Two-photon Rabi model: bounds on ⟨a†a⟩

A doublet (σz = ±1, σ₊ = σ₋† = |↑⟩⟨↓|) couples to an untruncated oscillator a. In units of a's quantum,
H = a†a + 1.5σz + 0.3(a² + a†²)(σ₊ + σ₋).
Enclose ⟨a†a⟩ in the lowest of the states that H connects to |0,↓⟩ (no quanta).

Bounds are rounded outwards (lower ones down, upper ones up), and pivots are rounded down. Widths come from the printed numbers.

a²σ₊ annihilates |0,↓⟩, and a†²σ₊ and a†²σ₋ alternately generate |0,↓⟩, |2,↑⟩, |4,↓⟩, |6,↑⟩, |8,↓⟩, …. In this chain d(n) = ⟨n|H|n⟩ and β(n) = ⟨n−1|H|n⟩², counting sites from 0.
|4j,↓⟩: d(2j) = 4j − 1.5, β(2j) = 0.09(4j)(4j−1).
|4j+2,↑⟩: d(2j+1) = (4j+2) + 1.5 = 4j + 3.5, β(2j+1) = 0.09(4j+2)(4j+1).
Thus d = −1.5, 3.5, 2.5, 7.5, 6.5, 11.5, 10.5, 15.5, … and β = 0, 0.18, 1.08, 2.7, 5.04, 8.1, 11.88, 16.38, ….

The lowest state is a trial state for H + εa†a, whose lowest level therefore obeys E(ε) ≤ E(0) + ε⟨a†a⟩. So E(0) is needed from above, and E(±ε) from below. The state ψ = (200, −18, 5, −1) has Σψ² = 40350 and Σdψ² = −60000 + 1134 + 62.5 + 7.5 = −58796, and the links subtract 2(3600√0.18 + 90√1.08 + 5√2.7) ≥ 3258.1, so ⟨H⟩ ≤ (−58796 − 3258.1)/40350 ≤ −1.5378. Its own value of a†a, (648 + 100 + 6)/40350 ≈ 0.0187, is no bound.

For ε = 0.05, d(2j) = 4.2j − 1.5 and d(2j+1) = 4.2j + 3.6. For any weight q > 0, a link can lower the energy by at most qψ(n)² + (β/q)ψ(n−1)², by a completed square. So H ≥ diag R, with R(n) = d(n) − q(n) − β(n+1)/q(n+1) and q(0) = 0. The weights q(2j) = 0.75(4j) and q(2j+1) = 0.75(4j+2) give
R(2j) = 4.2j − 1.5 − 0.75(4j) − 0.12(4j+1) = 0.72j − 1.62,
R(2j+1) = 4.2j + 3.6 − 0.75(4j+2) − 0.12(4j+3) = 0.72j + 1.74.
Beyond site 3, R(n) ≥ R(4) = −0.18 ≥ x = −1.5372, so there the pivots of H − x, eliminated inwards by p(n) = d(n) − x − β(n+1)/p(n+1), are at least q(n). From q(4) = 6, rounding down:
p(3): 9.3372 − 5.04/6 → 8.4972
p(2): 4.2372 − 2.7/8.4972 → 3.9194
p(1): 5.1372 − 1.08/3.9194 → 4.8616
p(0): 0.0372 − 0.18/4.8616 → 0.0001
All are positive, so E(0.05) ≥ −1.5372.

For ε = −0.05, d(2j) = 3.8j − 1.5 and d(2j+1) = 3.8j + 3.4. The same q gives R(2j) = 0.32j − 1.62 and R(2j+1) = 0.32j + 1.54. Beyond site 3, R(n) ≥ R(4) = −0.98 ≥ x = −1.539, and from q(4) = 6:
p(3): 8.739 − 5.04/6 → 7.899
p(2): 3.839 − 2.7/7.899 → 3.4971
p(1): 4.939 − 1.08/3.4971 → 4.6301
p(0): 0.039 − 0.18/4.6301 → 0.0001
So E(−0.05) ≥ −1.539.

Hence ⟨a†a⟩ ≥ (−1.5372 + 1.5378)/0.05 = 0.012 and ⟨a†a⟩ ≤ (−1.5378 + 1.539)/0.05 = 0.024. With more digits in the energies, and ⟨a†a⟩ ≈ 0.0185 as the scale:
last site kept | ε | lower | upper | width/⟨a†a⟩
1 | ±0.1 | −0.012 | 0.045 | 3.1
1 | ±0.01 | −0.26 | 0.29 | 30
1 | ±0.001 | −2.72 | 2.75 | 296
3 | ±0.1 | 0.0171 | 0.0200 | 0.16
3 | ±0.01 | 0.0164 | 0.0205 | 0.22
3 | ±0.001 | −0.001 | 0.038 | 2.1
8 | ±0.1 | 0.0173 | 0.0199 | 0.14
8 | ±0.01 | 0.01836 | 0.01861 | 0.014
8 | ±0.001 | 0.018467 | 0.018493 | 0.0014

The curvature −E″(0) ≈ 0.024 adds about 0.024|ε| to the width at small ε, while errors in the energies are divided by |ε|. From the row with last site 8 and ε = ±0.001, 0.018467 ≤ ⟨a†a⟩ ≤ 0.018493.